The ground-state spin of Mn₁₂ as a 3×4 grid

Sites 1, 2, 3, 4, 6, 9, 10, 11, 12 are Mn²⁺ (s = 5/2); sites 5, 7, 8 are Mn³⁺ (s = 2). H = Σ J Sᵢ·Sⱼ over 17 bonds (model values, cm⁻¹):
J = 6 on 1–2, 1–5, 2–3, 2–6, 3–4, 3–7, 4–8, 5–6, 5–9, 6–7, 6–10, 7–11, 8–12, 9–10, 10–11, 11–12
J = −4 on 7–8
Without diagonalizing, which total spin from 1/2 to 57/2 has the least energy E(S)? M is the total Sᶻ.

Bounds, including those in the coupled state's steps, are rounded outwards (lower ones down, upper ones up). Differences and the percentage come from the printed bounds.

Lieb–Mattis fails on the loop 3–4–8–7–3, with its 3 antiferromagnetic bonds. A best collinear state turns 2, 4, 5, 7, 10, 12 down and frustrates 7–8, for an energy −556 + 2×16 = −524 and |M| = 1/2.

S(A) sums the spins on the sites A, and a ⊗ b → c gives the sizes of two spins and of their sum. In a coupled state Sᵢ acts as gᵢS(A) (projection theorem), with g = 1 at first. Joining A to B adds the energy K times the product S(A)·S(B), where K = Σ J gᵢgⱼ over the bonds between them:
  Align S(1,6,9) to 15/2: g = 1/3.
  Align S(2,7) to 9/2: g = 4/9 for s = 2 and 5/9 for s = 5/2.
  Align S(4,12) to 5: g = 1/2.
  S(1,6,9) with S₅, 15/2 ⊗ 2 → 11/2: product (35.75 − 63.75 − 6)/2 = −17, K = 3×6×(1/3) = 6, energy −102; g scales by (63.75 − 17)/35.75 = 17/13 and −4/13.
  S(1,5,6,9) with S₁₁, 11/2 ⊗ 5/2 → 8: product (72 − 35.75 − 8.75)/2 = 13.75, K = 0, energy 0; g scales by (35.75 + 13.75)/72 = 11/16 and 5/16.
  S(1,5,6,9,11) with S₁₀, 8 ⊗ 5/2 → 11/2: product (35.75 − 72 − 8.75)/2 = −22.5, K = 2×6×(187/624) + 6×(5/16) = 569/104, energy < −123.1009; g scales by (72 − 22.5)/35.75 = 18/13 and −5/13.
  S(4,12) with S₈, 5 ⊗ 2 → 3: product (12 − 30 − 6)/2 = −12, K = 2×6×(1/2) = 6, energy −72; g scales by (30 − 12)/12 = 3/2 and −1/2.
  S(1,5,6,9,10,11) with S₃, 11/2 ⊗ 5/2 → 8: product (72 − 35.75 − 8.75)/2 = 13.75, K = 0, energy 0; g scales by (35.75 + 13.75)/72 = 11/16 and 5/16.
  S(1,3,5,6,9,10,11) with S(2,7), 8 ⊗ 9/2 → 7/2: product (15.75 − 72 − 24.75)/2 = −40.5, K = 2×6×(6171/21632)×(5/9) + 6×(5/16)×(5/9) + 6×(5/16)×(4/9) + 6×(6171/21632)×(4/9) + 6×(495/1664)×(4/9) > 5.330806, energy < −215.8976; g scales by (72 − 40.5)/15.75 = 2 and −1.
  S(1,2,3,5,6,7,9,10,11) with S(4,8,12), 7/2 ⊗ 3 → 1/2: product (0.75 − 15.75 − 12)/2 = −13.5, K = 6×(5/8)×(3/4) − 4×(−1/2)×(−4/9) + 6×(495/832)×(3/4) > 4.600894, energy < −62.1120.
So min E ≤ −102 − 123.1009 − 72 − 215.8976 − 62.1120 < −575.11, with S = 1/2. A matrix-product state certifies E(1/2) ≤ −590.9. Any sector with a lower bound above that is out.

Split H − 28M into solvable pieces, whose minima add up to a lower bound. M′ is a piece's own M:
  3 S₁·S₂ − 8M′ is least at 5/2 ⊗ 5/2 → 2: 3×(−5.75) − 8×2 = −33.25; likewise S₉·S₁₀
  3 S₂·S₃ − 6M′ is least at 5/2 ⊗ 5/2 → 1: 3×(−7.75) − 6×1 = −29.25; likewise S₁₀·S₁₁
  4 S₃·S₄ − 8M′ is least at 5/2 ⊗ 5/2 → 1: 4×(−7.75) − 8×1 = −39; likewise S₁₁·S₁₂
  S₃·S₇ − 2M′ is least at 5/2 ⊗ 2 → 3/2: −5.5 − 2×(3/2) = −8.5; likewise S₇·S₁₁
  6 S₄·S₈ − 14M′ is least at 5/2 ⊗ 2 → 3/2: 6×(−5.5) − 14×(3/2) = −54; likewise S₈·S₁₂
  −4 S₇·S₈ is least at 2 ⊗ 2 → 4: 4×(−4) = −16
  2 S₃·S(4,7) − 6M′ is least at 5/2 ⊗ 9/2 → 2: 2×(−13.75) − 6×2 = −39.5; likewise S₁₁·S(7,12)
  3 S₅·S(1,9) − 12M′ is least at 2 ⊗ 5 → 3: 3×(−12) − 12×3 = −72
  3 S(1,6)·S(2,5) − 8M′ is least at 5 ⊗ 9/2 → 5/2: 3×(−23) − 8×(5/2) = −89; likewise S(5,10)·S(6,9)
  3 S(2,7)·S(3,6) − 6M′ is least at 9/2 ⊗ 5 → 3/2: 3×(−25.5) − 6×(3/2) = −85.5; likewise S(6,11)·S(7,10)
Bonds in several pieces get their full J: 2×3 = 6 on 1–2, 1–5, 2–3, 2–6, 5–6, 6–7; 4 + 2 = 6 on 3–4; 3 + 2 + 1 = 6 on 3–7 (and bonds equivalent by symmetry). The pieces' fields total 12 + 2×8 = 28 on 1, 5, 9; 2×8 + 2×6 = 28 on 2, 6, 10; 8 + 3×6 + 2 = 28 on 3, 11; 14 + 8 + 6 = 28 on 4, 12; 4×6 + 2×2 = 28 on 7; 2×14 = 28 on 8. The sum is −2×33.25 − 2×29.25 − 2×39 − 2×8.5 − 2×54 − 16 − 2×39.5 − 72 − 2×89 − 2×85.5 = −844, so at M = S, E(S) ≥ −844 + 28S. That reaches −590.9 at S ≈ 9.04, and excludes S ≥ 19/2.

A moment bound minimizes ⟨H⟩ requiring only ⟨O†O⟩ ≥ 0 for spin polynomials O of a given degree (at degree 3, scalars and vectors on connected sites), and that S² acts as S(S+1) in the moments used. Optimality adds two facts about a sector's lowest state: ⟨[H, Sᵢ·Sⱼ×Sₖ]⟩ = 0, and ⟨[O, [H, O]]⟩ ≥ 0 for O = Σ c Sᵢ·Sⱼ. Certified bounds on E(S) (costs are for S = 1/2), with a dash where one wasn't run:
S | multiplets | degree 1 (38 moments, <0.1 s) ≥ | degree 2 (1185, 3 s) ≥ | + optimality (1185, 5 s) ≥ | + degree 3 (4801, 56 s) ≥ | trial ≤
1/2 | 2,517,751 | −743.26 | −592.19 | −591.84 | −591.00 | −590.90
3/2 | 4,826,261 | −740.00 | −589.05 | −588.68 | −587.73 | −587.48
5/2 | 6,744,066 | −734.54 | −583.67 | – | – | –
7/2 | 8,140,286 | −726.85 | −575.96 | – | – | –
9/2 | 8,948,626 | −716.92 | −565.79 | – | – | –
11/2 | 9,170,625 | −704.71 | −553.08 | – | – | –
13/2 | 8,868,391 | −690.17 | −537.78 | – | – | –
15/2 | 8,149,076 | −673.28 | −519.88 | – | – | –
17/2 | 7,144,731 | −653.99 | −499.37 | – | – | –
The spins not listed are already excluded.

Degree 1 removes none; degree 2 removes S = 3/2 to 17/2. E(1/2) is enclosed to 0.1 cm⁻¹ (0.017% of 590.9). So the ground state has S = 1/2, as the collinear state suggests. The lowest level of another spin lies between −587.73 + 590.9 = 3.17 and −587.48 + 591 = 3.52 cm⁻¹ higher.

Uncertified, symmetrized ⟨Sᵢ·Sⱼ⟩ at S = 1/2 in the last relaxation (trial state in brackets), for one bond of each symmetry class: −7.24 (−7.23) on 1–2, −5.68 (−5.68) on 1–5, −6.75 (−6.75) on 2–3, −6.74 (−6.74) on 2–6, −6.98 (−6.98) on 3–4, −5.43 (−5.43) on 3–7, −5.90 (−5.90) on 4–8, −5.36 (−5.36) on 5–6, −5.50 (−5.50) on 6–7, −2.71 (−2.71) on 7–8.